Raising a lower bound one Pauli string at a time: one Si–H σ bond and one Si–S π bond of silanethione with its Si–H4 bond stretched to 2.60 Å

Silanethione (H₂SSi, SMILES S=[SiH2]), with its Si–H4 bond stretched from 1.45 to 2.60 Å. Bond lengths in Å: S–Si 1.98. We keep 4 electrons in 5 localized RHF/6-31G* orbitals, and freeze the other 28. Filled in the mean field: 1 = σ(Si–H4), 2 = π(S–Si). Empty: 3 = π*(S–Si), 4 = σ*(Si–H4), 5 = outer σ(Si–H4). Outer orbitals lie beyond the valence shells.

We keep only the states in which each of the orbital pairs (1, 4) and (2, 3) holds one up and one down electron. Orbital 5 stays empty. Each electron is then a qubit, which is 0 in the first orbital of its pair and 1 in the second. Qubits 1 and 2 are the pairs' up electrons, and 3 and 4 their down electrons. Leaving out states can only raise the energy, so a lower bound for these qubits is not one for the whole active space. In Pauli strings, with rounded coefficients in millihartree and without its constant or any very small terms, H is defined as the average of this sum and its image under the exchange of qubits 1 ↔ 3 and 2 ↔ 4:
37 X1 − 196 Z1 − 68 X2 − 236 Z2 − 19 X1X2 − 9 X1Z2 − 7 Z1X2 − 5 Z1Z2 + 128 X1X3 − 7 X1Z3 + 7 Z1Z3 − 30 X1X4 − 21 X1Z4 − 9 Z1X4 − 7 Z1Z4 + 71 X2X4 + 83 X2Z4 + 30 Z2Z4

E₀ is the lowest eigenvalue of this H. Its energy is linear in the moments, the expectation values of Pauli strings. As H is real, we can take the state to be real, so that strings with an odd number of Y's have moment zero. We also average the state over the exchange, so that a string and its image have the same moment. Minimizing ⟨H⟩ over all values of the moments that meet a chosen set of necessary conditions is a semidefinite program, and gives a lower bound (the moment or sum-of-squares hierarchy, or bootstrap).

The conditions that we impose are:
- Box bounds: every moment is within ±1.
- The square O†O has ⟨O†O⟩ ≥ 0 for every real combination O of the operators in a chosen basis, so that their moment matrix ⟨A†B⟩ is positive semidefinite. The basis can hold 1 and any string on one or two qubits, times i if it has an odd number of Y's. Products follow from X² = Y² = Z² = 1, XY = iZ, YZ = iX and ZX = iY. A moment enters the program when it first appears in H or in a condition, so a larger basis can bring new unknowns. So we test a candidate on the known part of its matrix, leaving out the operators whose products with it are new moments.

This H is small enough to diagonalize, so we do that first. To make a trial state, we take the main kets of the exact lowest state, and optimize and round their amplitudes. This trial state, which we don't normalize, gives an upper bound. Its kets give the qubits in order, with Z = 1 on 0 and Z = −1 on 1.
ψ = 200|0000⟩ − 57|1010⟩ − 31|0101⟩ − 10|0100⟩ − 10|0001⟩ + 10|1111⟩ + 7|0110⟩ + 7|1001⟩ + 4|1110⟩ + 4|1011⟩ − 2|1100⟩ − 2|0011⟩
Its energy is U ≈ −455.211, and its correlation energy, counted from its first ket, is 48. By the gap we mean U minus the lower bound, and by a gain or loss a rise or fall of the lower bound. We also use E₀ to judge our progress and decide when to stop.

We start with these operators in the basis:
Basis: 1, X1, Z1, X2, Z2, X3, Z3, X4, Z4
The bound is then −626.6.

At each step we look for single operators or small groups that would rule out the current minimizer, and shortlist them, mainly by cheap estimates that use ψ. We try each candidate by solving again, and keep the one that raises the bound most per operator. Those that we show or work through are picked afterwards: the winner, and a sample that favours large gains and violations. Choices are made before rounding, and ties or very near ties are broken arbitrarily. Gains, losses and computed bounds follow from the rounded gaps, so a very small gain or loss shows as zero. Moments, matrix entries, weights and other diagnostics are each rounded from unrounded values, so they can disagree in the last digits, or show as zero when small. Numbers are computed in floating point unless they are called proved. Proved bounds are rounded outwards, and the windows between them come from the printed numbers, as do percentages. By the minimizer we mean the optimal moments, taken near their analytic centre if they aren't unique.

The dual solution is a certificate: it writes ⟨H⟩ as the bound plus nonnegative terms, such as weighted squares. A term's slack is its value in ψ, so the slacks add up to the gap and show where the bound, or ψ, falls short. In a tight certificate, an operator's square can therefore have a large weight only if the operator nearly annihilates ψ. A certificate's split into squares isn't unique, so squares that we quote in different places can come from different splits. In tables, O combines the new operators, and perhaps some already in the basis, so that its square has a negative average at the minimizer.

Step 1. The gap is 171.4. We try 50 candidates, and show 9.
Terms with most slack, taking at most one from each block: the square of X1 + X3 − 0.71 X2 − 0.71 X4 + … with weight 39 has 66.
The off-diagonal moments that lower the minimizer's energy most, relative to ψ, are ⟨X1X3⟩ = −1.00 (−0.53 in ψ; coefficient 128 in ⟨H⟩, counting every term with this moment), ⟨X2X4⟩ = −0.92 (−0.30 in ψ; coefficient 71 in ⟨H⟩) and ⟨X1X4⟩ = 0.98 (0.07 in ψ; coefficient −30 in ⟨H⟩).
add | O | ⟨O†O⟩ | in ψ | gain
iY1 | X1 + 0.7 iY1 + 0.7 X3 | −0.82 | 0.054 | 97.8
iY3 | X3 + 0.7 X1 + 0.7 iY3 | −0.82 | 0.054 | 97.8
X1X3 | Z1 − X1X3 − 1.4 | −1.6 | 0.11 | 91.7
Z1X3 | X3 + 0.7 X1 − 0.7 Z1X3 | −0.82 | 0.054 | 86.9
X1Z4 | X1 − 0.7 X4 − 0.7 X1Z4 | −0.77 | 0.55 | 11.4
X2X4 | Z2 − 0.9 X2X4 − 1.4 | −1.3 | 0.37 | 40.8
iY2Z4 | X2 − 0.7 X3 + 0.7 iY2Z4 | −0.69 | 0.50 | 18.2
Z2X4 | X4 + 0.7 X2 − 0.7 Z2X4 | −0.68 | 0.24 | 60.3
X3X4 | Z3 − X3X4 − 1.4 | −1.6 | 1.5 | 12.2
We keep iY1. To see why iY1 and X1 go together, note that iY1|0000⟩ = −X1|0000⟩. So this ket of ψ is annihilated by iY1 + X1. Its square averages to 0.31 in ψ, against 1.0 for iY1 alone. The new certificate has iY1 in the square of X1 + 0.8 iY1 + 0.56 X3 + 0.03 Z1 + …, with weight 114, and its cross terms with iY1 supply 5.7 of the coefficient 37 of ⟨X1⟩ in ⟨H⟩.

Step 2. The gap is 73.6. We try 50 candidates, and show 11.
(a) The minimizer has ⟨Z1X2⟩ = −0.36 (−0.07 in ψ; coefficient −7 in ⟨H⟩) and ⟨Z2⟩ = 0.981 (0.94 in ψ). For O = Z3 − 0.9 Z3Z4 + 0.3 X4,
⟨O†O⟩ = 1.9 − 1.8⟨Z2⟩ + 0.6⟨Z1X2⟩ = 1.900 − 1.766 − 0.216 = −0.082, against 0.16 in ψ.
Adding Z3Z4 would bring in 4 new moments. It gains 0.1.
(b) The minimizer has ⟨X2X4⟩ = −0.93 (−0.30 in ψ; coefficient 71 in ⟨H⟩). For O = X2 + 0.7 iY2 + 0.7 X4,
⟨O†O⟩ = 1.98 − 1.4⟨Z2⟩ + 1.4⟨X2X4⟩ = 1.98 − 1.37 − 1.30 = −0.69, against 0.24 in ψ.
Adding iY2 would bring in the new moment ⟨Y1Y2⟩. It gains 61.8.
Gains from other candidates: iY4 → 61.8; iZ1Y2 → 18.4; iX1Y4 → 0.8; X2X4 → 41.1; iX2Y4 → 47.7; X2Z4 → 58.2; Y2Y4, Z2Z4 and Z3Z4 → 47.5; Z2X4 → 58.2; X3X4 → 0.8.
We keep iY2. Note that iY2|0000⟩ = −X2|0000⟩. So this ket of ψ is annihilated by iY2 + X2. Its square averages to 0.11 in ψ, against 1.0 for iY2 alone. The new certificate has iY2 in the square of X2 + 0.9 iY2 + 0.44 X4 − 0.54 + …, with weight 80.

Step 3. The gap is 11.76. We try 39 candidates, and show 9.
(a) The minimizer has ⟨Z1Z4⟩ = 0.919 (0.81 in ψ) and ⟨X2X4⟩ = −0.456 (−0.30 in ψ; coefficient 71 in ⟨H⟩). For O = X4 + 0.9 iZ1Y4 + 0.4 X2,
⟨O†O⟩ = 1.97 − 1.8⟨Z1Z4⟩ + 0.8⟨X2X4⟩ = 1.970 − 1.654 − 0.365 = −0.049, against 0.28 in ψ.
Adding iZ1Y4 would bring in the new moments ⟨Y1Y4⟩ and ⟨Z1Y2Y4⟩. It gains 0.01.
(b) The minimizer has ⟨Z2Z4⟩ = 0.57 (0.98 in ψ) and ⟨Z2⟩ = 0.88. For O = Z2 + Z4 − 0.8 X2X4 − 1.9,
⟨O†O⟩ = 6.25 + 2⟨Z2Z4⟩ − 7.6⟨Z2⟩ + 3.04⟨X2X4⟩ = 6.25 + 1.14 − 6.69 − 1.39 = −0.69, against 0.13 in ψ.
Adding X2X4 would bring in the new moments ⟨X1X2X4⟩ and ⟨Z1X2X4⟩. It gains 6.90.
Gains from other candidates: iY3 and Z1X3 → 4.31; X1Z2 and iY1Z2 → 0.22; iY1Z2 → 0.22; X1X3 → 4.30; X1Z3 → 4.28; Z1Z3 → 2.08; Z2Z4 → 2.89.
We keep X2X4. The new certificate has X2X4 in the square of iY2 + 0.94 X2 − 0.42 X2X4 − 1.31 + …, with weight 34, and its cross terms with X2X4 supply 37 of the coefficient 71 of ⟨X2X4⟩ in ⟨H⟩.

Step 4. The gap is 4.86. We try 50 candidates, and show 9.
Terms with most slack: the square of Z3 + 0.97 Z1 − 0.67 X2 − 1.13 + … with weight 3.6 has 4.1.
(a) The minimizer has ⟨Z1Z3⟩ = 0.36 (1.00 in ψ), ⟨Z1⟩ = 0.82 and ⟨X1X3⟩ = −0.57. For O = Z1 + Z3 − 0.9 X1X3 − 1.9,
⟨O†O⟩ = 6.42 + 2⟨Z1Z3⟩ − 7.6⟨Z1⟩ + 3.42⟨X1X3⟩ = 6.42 + 0.72 − 6.23 − 1.95 = −1.04, against 0.17 in ψ.
Adding X1X3 would bring in the new moments ⟨X1X2X3⟩, ⟨X1Z2X3⟩ and ⟨X1X2X3X4⟩. It gains 2.77.
(b) The minimizer has ⟨Z1Z4⟩ = 0.857 (0.81 in ψ) and ⟨X1X3⟩ = −0.573 (−0.53 in ψ; coefficient 128 in ⟨H⟩). For O = Z1 − 0.8 Z4 + 0.6 iY1X3,
⟨O†O⟩ = 2 − 1.6⟨Z1Z4⟩ + 1.2⟨X1X3⟩ = 2.000 − 1.371 − 0.688 = −0.059, against 0.075 in ψ.
Adding iY1X3 would bring in the new moments ⟨Y1Y3⟩ and ⟨Y1Y2X3⟩. It gains 0.16.
Gains from other candidates: iY3, Z1X3 and iZ1Y3 → 2.98; X1Z3 → 2.73; Z1Z3 → 1.05; Z1X4 → 0.19; iY2X4 → 0.24; iZ2Y4 → 0.06; Z3X4 → 0.16.
We keep X1X3.

Step 5. The gap is 2.088. We try 50 candidates, and show 7.
Terms with most slack: the square of X2 + 0.95 iY2 − 0.91 X1 − 0.75 iY1 + … with weight 7.6 has 1.7.
Off the diagonal, the energy is lowered most by ⟨X2X4⟩ = −0.322 (−0.299 in ψ; coefficient 71 in ⟨H⟩), ⟨X1X3⟩ = −0.538 (−0.529 in ψ; coefficient 128 in ⟨H⟩), ⟨X1X4⟩ = 0.097 (0.074 in ψ; coefficient −30 in ⟨H⟩) and ⟨X1Z4⟩ = 0.016 (0.006 in ψ; coefficient −21 in ⟨H⟩).
add | O | ⟨O†O⟩ | in ψ | gain
iY1Z2 | X1 + 0.9 iY1Z2 + 0.5 X3 | −0.20 | 0.087 | 1.339
iX1Y3 | X1X3 − 0.8 X2X4 + 0.7 iX1Y3 | −0.59 | 0.68 | 1.571
iY1X3 | X1X3 − 0.8 X2X4 + 0.7 iY1X3 | −0.59 | 0.68 | 1.587
iZ1Y4 | X4 + 0.9 iZ1Y4 + 0.3 X2 | −0.035 | 0.27 | 0.102
iX2Y4 | X2X4 − 0.7 X1X3 + 0.7 iX2Y4 | −0.68 | 0.42 | 1.517
iY2X4 | X2X4 − 0.7 X1X3 + 0.7 iY2X4 | −0.68 | 0.42 | 1.504
iY3Z4 | X3 + 0.9 iY3Z4 + 0.5 X1 | −0.20 | 0.087 | 0.888
We keep iY1X3.

Step 6. The gap is 0.501. We try 50 candidates, and show 8.
Terms with most slack: the square of X1 + 0.85 iY1 + 0.5 X3 − 0.63 + … with weight 71 has 0.26.
add | O | ⟨O†O⟩ | in ψ | gain
iX1Y2, iY1X2 | Z1 − 0.9 Z3 − 0.6 Z2 + 0.5 Z4 − 0.3 iX1Y2 + 0.3 iY1X2 | −0.017 | 0.013 | 0.062
iY1Z3 | X1 + 0.64 iY1 + 0.4 X3 + 0.24 iY1Z3 − 0.08 X4 − 0.01 Z4 | −0.00013 | 0.0016 | 0.008
X1X4 | Z1 − 0.6 X1X3 + 0.4 Z4 − 0.2 X2X4 + 0.1 X1X4 − 1.6 | −0.0054 | 0.011 | 0.100
X2X3 | Z3 − 0.6 X1X3 + 0.4 Z2 − 0.2 X2X4 + 0.1 X2X3 − 1.6 | −0.0054 | 0.011 | 0.094
iY2X3 | Z1 + 0.83 iY1X3 + 0.36 X1X3 − 0.28 Z2 + 0.05 iY2X3 − 0.4 | −0.0015 | 0.010 | 0.028
Z2Z3 | X1X3 − 0.9 Z3 − 0.74 Z2Z3 + 0.2 X2X4 + 2 | −0.022 | 0.024 | 0.021
iX2Y4 | Z3 − 0.9 iX2Y4 − 0.8 X2X4 − 0.7 Z4 − 0.6 X1X3 − 0.7 | −0.075 | 0.032 | 0.066
iY2X4 | Z1 − 0.9 iY2X4 − 0.8 X2X4 − 0.7 Z2 − 0.6 X1X3 − 0.7 | −0.075 | 0.032 | 0.066
We keep X1X4.

Step 7. The gap is 0.401. We try 43 candidates, and show 9.
The minimizer has ⟨Z1X2X3⟩ = 0.133 (0.06 in ψ; coefficient 0 in ⟨H⟩), ⟨X1X2Z3⟩ = −0.040 (−0.009 in ψ; coefficient 0 in ⟨H⟩), ⟨X1X3⟩ = −0.53 and ⟨Z1Z3⟩ = 0.9872. For O = Z1 − Z3 + 0.2 X1X4 + 0.15 X3X4,
⟨O†O⟩ = 2.0625 − 2⟨Z1Z3⟩ + 0.3⟨X1X2Z3⟩ − 0.4⟨Z1X2X3⟩ + 0.06⟨X1X3⟩ = 2.0625 − 1.9744 − 0.0120 − 0.0532 − 0.0318 = −0.0089, against 0.015 in ψ.
Adding X3X4 would bring in the new moment ⟨X1X2Z4⟩. It gains 0.125.
Gains from other candidates: iY3 → 0.027; iX1Y2 → 0.051; Z1X2 and X2Z3 → 0.069; Z1Z3, iY1X4 and iY3X4 → 0.125; iY1X4 and iY3X4 → 0.117; Z1Z4 → 0.002; iY2X4 → 0.013; X3Z4 → 0.070.
We keep X3X4.

Step 8. The gap is 0.276. We try 45 candidates, and show 7.
Terms with most slack: the square of iY2 + 0.98 X2 + 0.51 Z2 − 0.85 + … with weight 54 has 0.14.
Off the diagonal, the energy is lowered most by ⟨X1X4⟩ = 0.083 (0.074 in ψ; coefficient −30 in ⟨H⟩), ⟨X2X4⟩ = −0.3025 (−0.2993 in ψ; coefficient 71 in ⟨H⟩), ⟨X2Z4⟩ = −0.1178 (−0.1155 in ψ; coefficient 83 in ⟨H⟩) and ⟨X1Z4⟩ = 0.015 (0.006 in ψ; coefficient −21 in ⟨H⟩).
add | O | ⟨O†O⟩ | in ψ | gain
iY3 | X1 + X3 + 0.56 iY1 + 0.56 iY3 − 0.05 X2 − 0.05 X4 | −0.00079 | 0.0015 | 0.054
X2X3 | Z2 − Z4 + 0.14 X2X3 + 0.12 X4 − 0.1 X1X4 + 0.09 iY2 | −0.0061 | 0.0050 | 0.079
X2X3, iY2X3, iY2X4 | X2X3 − X2X4 + 0.9 iY2X3 − 0.9 iY2X4 + 0.4 X3X4 − 0.4 | −0.13 | 0.034 | 0.137
iX2Y4 | Z4 − 0.75 Z1 + 0.56 iX2Y4 + 0.46 X1X3 + 0.26 X2X4 − 0.1 X4 | −0.0032 | 0.0027 | 0.009
iY3X4 | X3X4 + 0.9 iY3X4 + 0.8 Z2 − 0.8 Z4 + 0.4 X1X4 − 0.1 X2 | −0.020 | 0.021 | 0.022
Y3Y4 | Z3 − 0.6 X1X3 − 0.34 X3X4 − 0.3 Y3Y4 − 0.2 X1X4 − 1.16 | −0.0020 | 0.0031 | 0.001
Z3X4 | X1 + 0.85 iY1 + 0.53 X3 − 0.08 Z3X4 − 0.02 X2X4 | −0.0011 | 0.0013 | 0.010
We keep X2X3.

Step 9. The gap is 0.197. We try 40 candidates, and show 7.
add | O | ⟨O†O⟩ | in ψ | gain
Z1Z3 | Z1Z3 + 0.07 X1X4 + 0.067 X2X3 + 0.02 X3X4 − 1 | −0.00012 | 0.00023 | 0.004
iY2X3 | X2X3 + 0.9 iY2X3 − 0.46 Z4 + 0.4 Z2 + 0.3 X3X4 + 0.1 X3 | −0.0053 | 0.0079 | 0.025
iX2Y4 | Z4 − 0.74 Z1 + 0.6 iX2Y4 + 0.45 X1X3 + 0.3 X2X4 − 0.1 X4 | −0.0071 | 0.0031 | 0.006
X2Z4 | (no short one found with round coefficients and a sizeable violation) | – | – | 0.052
iY2X4 | X2X4 − 0.95 Z1 + 0.94 iY2X4 + 0.6 X1X3 + 0.1 X4 + 1.4 | −0.010 | 0.013 | 0.019
Z2X4 | X1 + 0.84 iY1 + 0.53 X3 − 0.47 Z2X4 + 0.4 X4 − 0.1 iY2 | −0.0034 | 0.0064 | 0.005
X3Z4 | X2 + 0.94 iY2 + 0.32 X4 − 0.2 X3Z4 + 0.12 X3 + 0.11 | −0.00082 | 0.0043 | 0.041
We keep X2Z4.

Step 10. The gap is 0.145. We try 44 candidates, and show 6.
Terms with most slack: the square of X2 + 0.85 iY2 + 0.65 Z1 − 1.07 + … with weight 45 has 0.079.
add | O | ⟨O†O⟩ | in ψ | gain
Z1Z2 | Z1 + 0.65 iY1X3 − 0.26 Z2 + 0.25 Z1Z2 + 0.07 X1X4 − 0.8 | −0.0018 | 0.0021 | 0.009
Z1X4 | (no short one found with round coefficients and a sizeable violation) | – | – | 0.049
iY2X3 | Z1 + 0.6 X2X3 + 0.6 iY2X3 + 0.54 iY1X3 + 0.15 X3X4 − 0.9 | −0.0031 | 0.0083 | 0.012
Z2Z3 | Z3 − 0.87 X1X3 + 0.43 Z2Z3 − 0.4 Z2 − 1.27 | −0.00065 | 0.0065 | 0.001
iX2Y4 | Z4 − 0.7 Z1 + 0.6 iX2Y4 + 0.45 X1X3 + 0.32 X2X4 − 0.12 X4 | −0.0092 | 0.0045 | 0.015
iY2X4 | X2X4 − 0.9 Z1 + 0.9 iY2X4 + 0.55 X1X3 + 0.11 X4 + 1.4 | −0.015 | 0.015 | 0.021
We keep Z1X4.

With 10 operators added, the bound is −455.307 and the gap is 0.096. We stop here, because little is left to gain in this way.

Putting every allowed operator into the basis would leave a gap of 0.048.

To see which of the first 9 choices still matter, we take each out of the final basis in turn:
operators | gain when added | loss if removed now
iY1 | 97.8 | 0.549
iY2 | 61.8 | 0.273
X2X4 | 6.90 | 0.152
X1X3 | 2.77 | 4.35
iY1X3 | 1.587 | 0.176
X1X4 | 0.100 | 0.097
X3X4 | 0.125 | 0.147
X2X3 | 0.079 | 0.067
X2Z4 | 0.052 | 0.086

A cheaper search takes the candidate with the highest score per operator at each step, without trying the others. Let −v be the lowest eigenvalue that the candidate's block would have at the minimizer, and s the average in ψ of that eigenvector's square. From the same start, each score picks up to 10 operators, and stops sooner if it finds no candidate that fits. These are its picks, and the gap after each:
By the violation v: iY1 → 73.6; X2X4 → 32.5; iY2 → 4.86; Z1Z3 → 3.81; iX2Y4 → 2.697; iX1Y3 → 0.504; iY1X3 → 0.396; Z2Z4 → 0.302; iX3Y4 and iY3X4 → 0.191.
By the relative violation v/(v + s): X1X3 → 79.7; X1Z3 → 79.6; X2Z4 → 31.7; iY1Z4 → 23.31; X2X4 → 18.25; iY1X4 → 6.42; Z3X4 → 3.57; iY2 → 0.733; iY3 → 0.452; iX1Y3 → 0.289.
By their product v²/(v + s): iX1Y3 → 84.1; iY1X3 → 79.7; iY1X4 → 70.0; X2X4 → 31.0; Z2X4 → 7.45; iY2X4 → 3.46; Z2X3 → 2.420; X1X3 → 2.269; X1X4 and X3X4 → 0.627.
The search above left 0.096 after 10 operators.

The sum-of-squares certificate for the conditions that we chose, rounded to rational numbers and verified in exact arithmetic, proves E₀ ≥ −455.308. These are some of its main squares:
weight | operator | slack
89 | X2 + 0.82 iY2 + 0.61 Z2 − 0.5 + … | 0.057
58 | X1 + 0.85 iY1 + 0.52 X3 + 0.48 Z1 + … | 0.021
36 | X1X3 + 0.67 iY1X3 − 0.24 Z1 + 0.83 + … | 0.014
2.5 | Z1 + 0.67 iY1X3 + 0.29 Z3 − 1.22 + … | 0.002
0.91 | Z3 + 0.52 iY1X3 − 0.39 Z2 + 0.34 X2Z4 + … | 0.002
Note that X2|0000⟩ = −iY2|0000⟩. So this ket of ψ is annihilated by X2 + iY2. Its square averages to 0.11 in ψ, against 1.0 for X2 alone.
Note that X1|0000⟩ = −iY1|0000⟩. So this ket of ψ is annihilated by X1 + iY1. Its square averages to 0.31 in ψ, against 1.0 for X1 alone.
Note that X1X3|0000⟩ = −iY1X3|0000⟩. So this ket of ψ is annihilated by X1X3 + iY1X3. Its square averages to 0.31 in ψ, against 1.0 for X1X3 alone.

With the trial state, we have proved −455.308 ≤ E₀ ≤ −455.211, a window of 0.097, or 0.20% of ψ's correlation energy. Our earlier diagonalization gave E₀ ≈ −455.260, so the lower bound is off by 0.048 and the upper by 0.049.